Confining the equilibrium size of ²Σg⁺ in three electrons on four charges 3/4 (line)

Three electrons move in the continuum around fixed point charges: X(1), X(2), X(3) and X(4) lie on a line in that order, with spacing R. In atomic units Ĥ = h₁ + h₂ + h₃ + 1/r₁₂ + 1/r₁₃ + 1/r₂₃ + C/R, with h = −∇²/2 − (3/4)/r_X(1) − (3/4)/r_X(2) − (3/4)/r_X(3) − (3/4)/r_X(4). Here C/R is the centres' exact repulsion, so C is 3·(9/16)/1 + 2·(9/16)/2 + (9/16)/3 = 2.4375. The point group is D∞h, of whose rotations about the z axis only multiples of 45° are used to sort the states. E(R) is the lowest level in ²Σg⁺ (totally symmetric). Where is its minimum, with the shape held fixed?

Bounds are rounded outwards (lower ones down, upper ones up), and each chord's constant term comes from its rounded slope. Gaps and percentages come from the printed numbers, and the gaps are rounded up.

At each size, h is replaced by certified lower bounds on its levels, and 1/r₁₂ by the smaller (Q r₁₂ Q)⁻¹ on a set Q of orbital pairs. That is Bazley's lower bound on E, and it also gives a ρ below the next level. A normalized ψ of K correlated Gaussians gives the upper bound λ, with residual r = (Ĥ − λ)ψ. For a shift c that makes Ĥ + c positive, (Ĥ − E)(Ĥ − ρ)/(Ĥ + c) ≥ 0. This weighted form of Temple's inequality puts E within the gap μ(ρ + c)/(ρ − λ) of λ, for a certified μ ≥ ⟨r|(Ĥ + c)⁻¹|r⟩, rounded up far enough to cover the rounding of λ. An uncertified scan with a small basis locates the well and guides the choice of sizes. At R = 2.35, where ρ = −1.039 and c = 3.933:

K | λ | weighted gap
16 | −1.059 | 0.0208·2.894/0.020 ≤ 3.010
32 | −1.067 | 0.00748·2.894/0.028 ≤ 0.774
64 | −1.070 | 0.00251·2.894/0.031 ≤ 0.235
128 | −1.0712 | 0.000728·2.894/0.0322 ≤ 0.0655
256 | −1.0715 | 0.000163·2.894/0.0325 ≤ 0.0146

The well's lowest upper bound is U = −1.0715, at R = 2.35. Other sizes, each with its own c, can do with fewer Gaussians where they lie well above that:

R | Bazley | ρ | K | λ | weighted gap | best lower bound L | seconds
0.6 | −0.2175 | −0.218 | 16 | −0.117 | no bound | −0.2175 | 19
1.3 | −1.0140 | −1.014 | 64 | −0.922 | no bound | −1.0140 | 23
1.5 | −1.0721 | −1.073 | 64 | −0.974 | no bound | −1.0721 | 23
1.8 | −1.0648 | −1.044 | 64 | −1.039 | no bound | −1.0648 | 22
2.35 | −1.0894 | −1.039 | 256 | −1.0715 | 0.000163·2.894/0.0325 ≤ 0.0146 | −1.0861 | 240
3.1 | −1.0584 | −0.993 | 256 | −1.04809 | 0.000140·2.711/0.05509 ≤ 0.00689 | −1.05498 | 240
4.5 | −0.9865 | −0.932 | 32 | −0.9785 | 0.00467·2.627/0.0465 ≤ 0.2639 | −0.9865 | 14
9 | −0.8906 | −0.885 | 16 | −0.8853 | 0.00501·2.825/0.0003 ≤ 47.1775 | −0.8906 | 20

Scaling lengths by R turns R²Ĥ into a kinetic energy plus R times a fixed potential, so R²E is concave and lies above its chords. Between sizes a and b, R²(E − U) is therefore at least its own chord less |U|(R − a)(b − R). Give each size with L > U the reach w = R√((L − U)/|U|), rounded down. By Cauchy–Schwarz, E stays above U between two sizes whose reaches add up to more than the step between them:

R | L − U | w | w + next w, against the step
0.6 | 0.8540 | 0.535 | 0.836 > 0.7
1.3 | 0.0575 | 0.301 | —
1.5 | −0.0006 | no reach | —
1.8 | 0.0067 | 0.142 | —
2.35 | −0.0146 | no reach | —
3.1 | 0.01652 | 0.384 | 1.644 > 1.4
4.5 | 0.0850 | 1.26 | 4.95 > 4.5
9 | 0.1809 | 3.69 | —

For small R, uniting the centres and dropping the electrons' repulsion (each at least a 1s level, charge 3) gives E ≥ −13.5 + 2.4375/R, which is at least 10.87 up to R = 0.1. Its reach there is 0.333, and 0.868 > 0.5 joins it to R = 0.6. Over R ≤ 9, then, E is lowest between R = 1.3 and 3.1 (±41%), which proves a local minimum. The chords there, rounded down to R²E ≥ 2.8271 − 3.4929R, 2.7764 − 3.4591R, 4.8890 − 4.6328R and 6.9751 − 5.5205R, keep E above −1.073, −1.078, −1.098 and −1.093, so that minimum is in [−1.098, −1.0715]. Reaching R = 9 from there costs at least 0.1809. The minimum is between 0.2277 and 0.255 below separated centres with one 1s electron on a charge 3/4, one 1s electron on another charge 3/4 and one 1s electron on another charge 3/4 (−9/32 − 9/32 − 9/32 = −0.84375), a depth known to ±5.7%. Other ways of breaking up, or of changing shape, may lie lower. Bazley's bounds alone first exceed U at R = 1.8 and 3.1, going outwards.